Confining the equilibrium size of ³B₃u in two electrons on four charges 1/2 (60° rhombus)

Two electrons move in the continuum around fixed point charges: X(1), X(2), X(3) and X(4) go round a rhombus of side R, whose angle at X(1) is 60°. In atomic units Ĥ = h₁ + h₂ + 1/r₁₂ + C/R, with h = −∇²/2 − (1/2)/r_X(1) − (1/2)/r_X(2) − (1/2)/r_X(3) − (1/2)/r_X(4). Here C/R is the centres' exact repulsion, so C is 5·(1/4)/1 + (1/4)/1.732 ≈ 1.394. The point group is D2h, with X(1) at (0.87, 0, 0)R, X(2) at (0, 0.50, 0)R, X(3) at (−0.87, 0, 0)R and X(4) at (0, −0.50, 0)R. E(R) is the lowest level in ³B₃u (transforming like x). Where is its minimum, with the shape held fixed?

Bounds are rounded outwards (lower ones down, upper ones up), C is rounded down in the bound for small R, and each chord's constant term comes from its rounded slope. Gaps and percentages come from the printed numbers, and the gaps are rounded up.

At each size, h is replaced by certified lower bounds on its levels, and 1/r₁₂ by the smaller (Q r₁₂ Q)⁻¹ on a set Q of orbital pairs. That is Bazley's lower bound on E, and it also gives a ρ below the next level. A normalized ψ of K correlated Gaussians gives the upper bound λ, with residual r = (Ĥ − λ)ψ. For a shift c that makes Ĥ + c positive, (Ĥ − E)(Ĥ − ρ)/(Ĥ + c) ≥ 0. This weighted form of Temple's inequality puts E within the gap μ(ρ + c)/(ρ − λ) of λ, for a certified μ ≥ ⟨r|(Ĥ + c)⁻¹|r⟩, rounded up far enough to cover the rounding of λ. An uncertified scan with a small basis locates the well and guides the choice of sizes. At R = 3.05, where ρ = −0.300 and c = 1.453:

K | λ | weighted gap
8 | −0.4355 | 0.00331·1.153/0.1355 ≤ 0.0282
16 | −0.43687 | 0.000740·1.153/0.13687 ≤ 0.00624
32 | −0.43714 | 0.000123·1.153/0.13714 ≤ 0.00104
64 | −0.437189 | 1.29×10⁻⁵·1.153/0.137189 ≤ 0.000109
128 | −0.4371937 | 1.53×10⁻⁶·1.153/0.1371937 ≤ 0.0000129
256 | −0.43719421 | 2.14×10⁻⁷·1.153/0.13719421 ≤ 0.00000180

The well's lowest upper bound is U = −0.43719421, at R = 3.05. Other sizes, each with its own c, can do with fewer Gaussians where they lie well above that:

R | Bazley | ρ | K | λ | weighted gap | best lower bound L | seconds
1.3 | −0.2253 | −0.126 | 8 | −0.2190 | 0.00645·2.302/0.0930 ≤ 0.1597 | −0.2253 | 13
2.4 | −0.4270 | −0.291 | 32 | −0.42429 | 0.000115·1.359/0.13329 ≤ 0.00118 | −0.42547 | 15
2.87 | −0.4383 | −0.299 | 128 | −0.4364165 | 1.49×10⁻⁶·1.206/0.1374165 ≤ 0.0000131 | −0.4364296 | 46
3.005 | −0.4388 | −0.300 | 256 | −0.43714278 | 2.08×10⁻⁷·1.166/0.13714278 ≤ 0.00000177 | −0.43714455 | 150
3.04 | −0.4389 | −0.301 | 256 | −0.43719031 | 2.02×10⁻⁷·1.151/0.13619031 ≤ 0.00000171 | −0.43719202 | 130
3.05 | −0.4388 | −0.300 | 256 | −0.43719421 | 2.14×10⁻⁷·1.153/0.13719421 ≤ 0.00000180 | −0.43719601 | 140
3.068 | −0.4389 | −0.300 | 256 | −0.43719073 | 2.01×10⁻⁷·1.156/0.13719073 ≤ 0.00000170 | −0.43719243 | 140
3.1 | −0.4388 | −0.300 | 256 | −0.43715222 | 2.32×10⁻⁷·1.141/0.13715222 ≤ 0.00000194 | −0.43715416 | 120
3.24 | −0.4380 | −0.319 | 128 | −0.4365417 | 1.43×10⁻⁶·1.101/0.1175417 ≤ 0.0000134 | −0.4365551 | 50
3.9 | −0.4283 | −0.311 | 32 | −0.427148 | 0.000109·0.832/0.116148 ≤ 0.000781 | −0.427929 | 16
7 | −0.3625 | −0.291 | 8 | −0.3584 | 0.00320·0.69/0.0674 ≤ 0.0328 | −0.3625 | 12
15 | −0.2922 | −0.280 | 8 | −0.2910 | 0.000244·0.768/0.0110 ≤ 0.0171 | −0.2922 | 13

Scaling lengths by R turns R²Ĥ into a kinetic energy plus R times a fixed potential, so R²E is concave and lies above its chords. Between sizes a and b, R²(E − U) is therefore at least its own chord less |U|(R − a)(b − R). Give each size with L > U the reach w = R√((L − U)/|U|), rounded down. By Cauchy–Schwarz, E stays above U between two sizes whose reaches add up to more than the step between them:

R | L − U | w | w + next w, against the step
1.3 | 0.21189421 | 0.905 | 1.298 > 1.1
2.4 | 0.01172421 | 0.393 | 0.513 > 0.47
2.87 | 0.00076461 | 0.12 | 0.152 > 0.135
3.005 | 0.00004966 | 0.032 | 0.0388 > 0.035
3.04 | 0.00000219 | 0.0068 | —
3.05 | −0.00000180 | no reach | —
3.068 | 0.00000178 | 0.00619 | 0.03579 > 0.032
3.1 | 0.00004005 | 0.0296 | 0.1526 > 0.14
3.24 | 0.00063911 | 0.123 | 0.69 > 0.66
3.9 | 0.00926521 | 0.567 | 3.457 > 3.1
7 | 0.07469421 | 2.89 | 11.52 > 8
15 | 0.14499421 | 8.63 | —

For small R, uniting the centres and dropping the electrons' repulsion (1s 2s, charge 2) gives E ≥ −2.5 + 1.3943/R, which is at least −0.18 up to R = 0.6. Its reach there is 0.46, and 1.365 > 0.7 joins it to R = 1.3. Over R ≤ 15, then, E is lowest between R = 3.04 and 3.068 (±0.46%), which proves a local minimum. The chords there, rounded down to R²E ≥ 4.06492797 − 2.66621110R and 4.08530816 − 2.67289313R, keep E above −0.4371961 and −0.4371983, so that minimum is in [−0.4371983, −0.43719421]. Reaching R = 15 from there costs at least 0.14499421. The minimum is between 0.18719421 and 0.1871983 below separated centres with one 1s electron on a charge 1/2 and one 1s electron on another charge 1/2 (−1/8 − 1/8 = −0.25), a depth known to ±0.0011%. Other ways of breaking up, or of changing shape, may lie lower. Bazley's bounds alone first exceed U at R = 2.4 and 3.9, going outwards.